The saturation field of a Heisenberg magnet on an infinite three-leg ladder

Site i has spin sᵢ and spin vector Sᵢ (ħ = 1). H is the sum of h over all shifts of the site numbers by multiples of 3. When −BΣᵢ Sᵢᶻ is added, the fully polarized state is a ground state exactly when B ≥ B*. Enclose B* for
  (a) h = S₁·S₂ + S₁·S₄ + S₂·S₃ + S₂·S₅ + S₃·S₆, with all spins 1/2
  (b) h = S₁·S₂ + S₁·S₄ + S₂·S₃ + S₂·S₅ + S₃·S₆, with spin 1 on sites 1 and 3; 1/2 on site 2
  (c) h = S₁·S₂ + S₁·S₄ + S₂·S₃ + S₂·S₅ + S₃·S₆, with spin 1 on sites 1 and 3; 2 on site 2
  (d) h = S₁·S₂ + 2S₁·S₄ + S₂·S₃ + S₂·S₅ + 2S₃·S₆, with all spins 5/2

Bounds are rounded outwards (lower ones down, upper ones up). Percentages come from the rounded numbers as printed.

(a) Put nᵢ = sᵢ − Sᵢᶻ ≥ 0 and let J be the couplings. Counted from the polarized state, the energy is Σ Jnᵢnⱼ + Σ (B − Σⱼ Jsⱼ)nᵢ plus the transverse exchange. With |A|² = A†A, that exchange is the cross part of W/2, where
  W = (1/2)|2S₁⁺ + S₂⁺|² + |S₁⁺ + S₄⁺|² + (1/2)|S₂⁺ + 2S₃⁺|² + |S₂⁺ + S₅⁺|² + |S₃⁺ + S₆⁺|² + translates.
The rest of W is Σ κᵢSᵢ⁻Sᵢ⁺, and Sᵢ⁻Sᵢ⁺ = nᵢ(2sᵢ + 1 − nᵢ) ≤ 2sᵢnᵢ. Both W and Σ Jnᵢnⱼ are nonnegative and can be dropped. So no number of flips lowers the energy once B ≥ Σⱼ Jsⱼ + κᵢsᵢ at every site:
site | Σⱼ Jsⱼ | κᵢ | field
1 | 3/2 | 2 + 1 + 1 = 4 | 7/2
2 | 2 | 1/2 + 1/2 + 1 + 1 = 3 | 7/2
3 | 3/2 | 2 + 1 + 1 = 4 | 7/2
So B* ≤ 7/2.

One magnon, made by Σ uᵢSᵢ⁻, lowers the energy if B < Σ Jsᵢsⱼ(uᵢ − uⱼ)²/Σ sᵢuᵢ². With u = (−1, 2, −1), changing sign from cell to cell,
  B* ≥ [(1/2)·3² + (1/2)·2² + (1/4)·4²]/[1² + (1/2)·2²] = 7/2 = 3.5. The bounds meet, so B* = 7/2 = 3.5.

(b) Now
  W = (1/7)|S₁⁺ + S₂⁺|² + (1/14)|3S₁⁺ + 4S₂⁺|² + |S₁⁺ + S₄⁺|² + (1/7)|S₂⁺ + S₃⁺|² + (1/14)|4S₂⁺ + 3S₃⁺|² + |S₂⁺ + S₅⁺|² + |S₃⁺ + S₆⁺|² + translates.
It is enough that B reach these fields:
site | Σⱼ Jsⱼ | κᵢ | field
1 | 5/2 | 1/7 + 9/14 + 1 + 1 = 39/14 | 37/7
2 | 3 | 1/7 + 8/7 + 1/7 + 8/7 + 1 + 1 = 32/7 | 37/7
3 | 5/2 | 1/7 + 9/14 + 1 + 1 = 39/14 | 37/7
So B* ≤ 37/7.

With u = (−2, 3, −2), changing sign from cell to cell,
  B* ≥ [5² + 2·4² + (1/4)·6²]/[2·2² + (1/2)·3²] = 5.28.

Hence 5.28 ≤ B* ≤ 5.2858, a gap of 0.11% of the lower bound.

(c) Now
  W = (1/4)|4S₁⁺ + S₂⁺|² + |S₁⁺ + S₄⁺|² + (1/4)|S₂⁺ + 4S₃⁺|² + |S₂⁺ + S₅⁺|² + |S₃⁺ + S₆⁺|² + translates.
It is enough that B reach these fields:
site | Σⱼ Jsⱼ | κᵢ | field
1 | 4 | 4 + 1 + 1 = 6 | 10
2 | 6 | 1/4 + 1/4 + 1 + 1 = 5/2 | 11
3 | 4 | 4 + 1 + 1 = 6 | 10
So B* ≤ 11.

With u = (−2, 5, −2), changing sign from cell to cell,
  B* ≥ [4·7² + 2·4² + 4·10²]/[2·2² + 2·5²] = 314/29 ≥ 10.8275.

Hence 10.8275 ≤ B* ≤ 11, a gap of 1.6% of the lower bound.

(d) Now
  W = (2/7)|S₁⁺ + 2S₂⁺|² + (1/14)|2S₁⁺ + 3S₂⁺|² + 2|S₁⁺ + S₄⁺|² + (2/7)|2S₂⁺ + S₃⁺|² + (1/14)|3S₂⁺ + 2S₃⁺|² + |S₂⁺ + S₅⁺|² + 2|S₃⁺ + S₆⁺|² + translates.
It is enough that B reach these fields:
site | Σⱼ Jsⱼ | κᵢ | field
1 | 25/2 | 2/7 + 2/7 + 2 + 2 = 32/7 | 335/14
2 | 10 | 8/7 + 9/14 + 8/7 + 9/14 + 1 + 1 = 39/7 | 335/14
3 | 25/2 | 2/7 + 2/7 + 2 + 2 = 32/7 | 335/14
So B* ≤ 335/14.

With u = (5, −3, 5), changing sign from cell to cell,
  B* ≥ [(25/2)·8² + 25·10² + (25/4)·6²]/[5·5² + (5/2)·3²] = 1410/59 ≥ 23.8983.

Hence 23.8983 ≤ B* ≤ 23.9286, a gap of 0.13% of the lower bound.